Bounds on ⟨p₁·p₂⟩ and ⟨1/r₂⟩ in the lowest S state of charges −1, −1, +5 with masses 4, 1, ∞

Particles 1, 2 and 3 have charges −1, −1, +5 and masses 4, 1, ∞, and move in continuous space. With ħ = 1,
H = p₁²/8 + p₂²/2 − 5/r₁ − 5/r₂ + 1/r₁₂,
where r₁ and r₂ are measured from particle 3.
The S sector has L = 0 and even parity. Enclose ⟨p₁·p₂⟩ and ⟨1/r₂⟩ in the lowest S state of the exact problem.

Bounds and intervals are rounded outwards (lower ends down, upper ends up). Percentages come from the printed bounds.

Let E(h) be the sector's lowest level for H + hO. The exact state of H is a trial function for it, so E(h) ≤ E(0) + h⟨O⟩, and for h > 0
(E(h) − E(0))/h ≤ ⟨O⟩ ≤ (E(0) − E(−h))/h.
Both sides need lower bounds on E(±h), but only an upper bound on E(0), which Rayleigh–Ritz gives. The lower bounds are Temple's E ≥ ⟨H⟩ − σ²/(ρ − ⟨H⟩), with σ² the variance of Lehmann's optimal function. The number ρ bounds the second level of H ± hO from below. It comes from a comparison atom with a fixed centre, by Bazley's projection, which replaces 1/r₁₂ by the inverse of the matrix of r₁₂ on a few hydrogenic states. If each energy is enclosed to within δ, then for small h the interval's width is about |E″|h + 2δ/h, and the two errors balance at h = √(2δ/|E″|).

O = p₁·p₂ in the S state. The functions are
ψ = P(Ω) exp(−20r₁ − 6.8r₂) + P(Ω − 1) exp(−34r₁ − 34r₂),
where each P(n) is any polynomial of degree n in r₁, r₂, r₁₂ (absent for n < 0).
h | ⟨O⟩ at Ω = 3 (30 terms, 0.2 s) | ⟨O⟩ at Ω = 4 (55 terms, 0.8 s) | ⟨O⟩ at Ω = 6 (140 terms, 7 s)
0.02 | [−0.2, 3.0] | [0.2, 1.5] | [0.2, 1.3]
0.006 | [−0.6, 2.6] | [0.49, 1.08] | [0.61, 0.93]
0.002 | [−2.8, 4.7] | [0.36, 1.21] | [0.71, 0.83]
0.0006 | [−11, 13] | [−0.4, 2.0] | [0.737, 0.800]
0.0002 | [−34, 35] | [−2.7, 4.3] | [0.71, 0.83]
0.00006 | [−112, 114] | [−11, 13] | [0.60, 0.93]
At h = −0.0006, |p₁·p₂| ≤ (p₁² + p₂²)/2 gives H + hO ≥ 0.1247p₁² + 0.4997p₂² − 5/r₁ − 5/r₂ + 1/r₁₂. Without the repulsion its second level is 1s2s at −53.247, and projecting on 7 states gives −52.327, which rounds down to ρ = −52.33. The last column's entry at h = 0.0006 comes from E(−0.0006) ≥ −58.2363863, E(0) ≤ −58.2359064 and E(0.0006) ≥ −58.2354641, and the others likewise from bounds that aren't shown. The Ritz functions themselves give ⟨O⟩ = 0.773, 0.769 and 0.768, uncertified. Second differences of Ritz values give |E″| ≈ 50, so the balance predicts h ≈ 0.0052 at Ω = 4 (δ = 6.8e-4) and h ≈ 6.2e-4 at Ω = 6 (δ = 9.5e-6), and is quoted only where it fits the table.

O = 1/r₂ in the S state.
h | ⟨O⟩ at Ω = 3 (30 terms, 0.1 s) | ⟨O⟩ at Ω = 4 (55 terms, 0.5 s) | ⟨O⟩ at Ω = 6 (140 terms, 5 s)
0.1 | [4.02, 4.27] | [4.08, 4.21] | [4.09, 4.21]
0.03 | [3.90, 4.39] | [4.110, 4.188] | [4.133, 4.166]
0.01 | [3.4, 4.9] | [4.07, 4.23] | [4.143, 4.157]
0.003 | [1.8, 6.4] | [3.92, 4.38] | [4.1450, 4.1546]
0.001 | [−3, 11] | [3.4, 4.9] | [4.139, 4.160]
0.0003 | [−19, 27] | [1.8, 6.5] | [4.117, 4.182]
At h = −0.003, H + hO = 0.125p₁² + 0.5p₂² − 5/r₁ − 5.003/r₂ + 1/r₁₂. Without the repulsion its second level is 1s2s at −53.129, and projecting on 7 states gives −52.208, which rounds down to ρ = −52.21. The last column's entry at h = 0.003 comes from E(−0.003) ≥ −58.2483701, E(0) ≤ −58.2359064 and E(0.003) ≥ −58.2234713, and the others likewise from bounds that aren't shown. The Ritz functions themselves give ⟨O⟩ = 4.1569, 4.1504 and 4.1498, uncertified. Second differences of Ritz values give |E″| ≈ 1.1, so the balance predicts h ≈ 0.035 at Ω = 4 (δ = 6.8e-4) and h ≈ 0.0042 at Ω = 6 (δ = 9.5e-6), and is quoted only where it fits the table.

What follows, from the best two ends in each table.
0.737 ≤ ⟨p₁·p₂⟩ ≤ 0.800, a width of 8.2% of its midpoint. The two momenta are provably positively correlated.
4.1450 ≤ ⟨1/r₂⟩ ≤ 4.1546, a width of 0.23% of its midpoint. By Jensen's inequality ⟨r₂⟩ ≥ 0.240.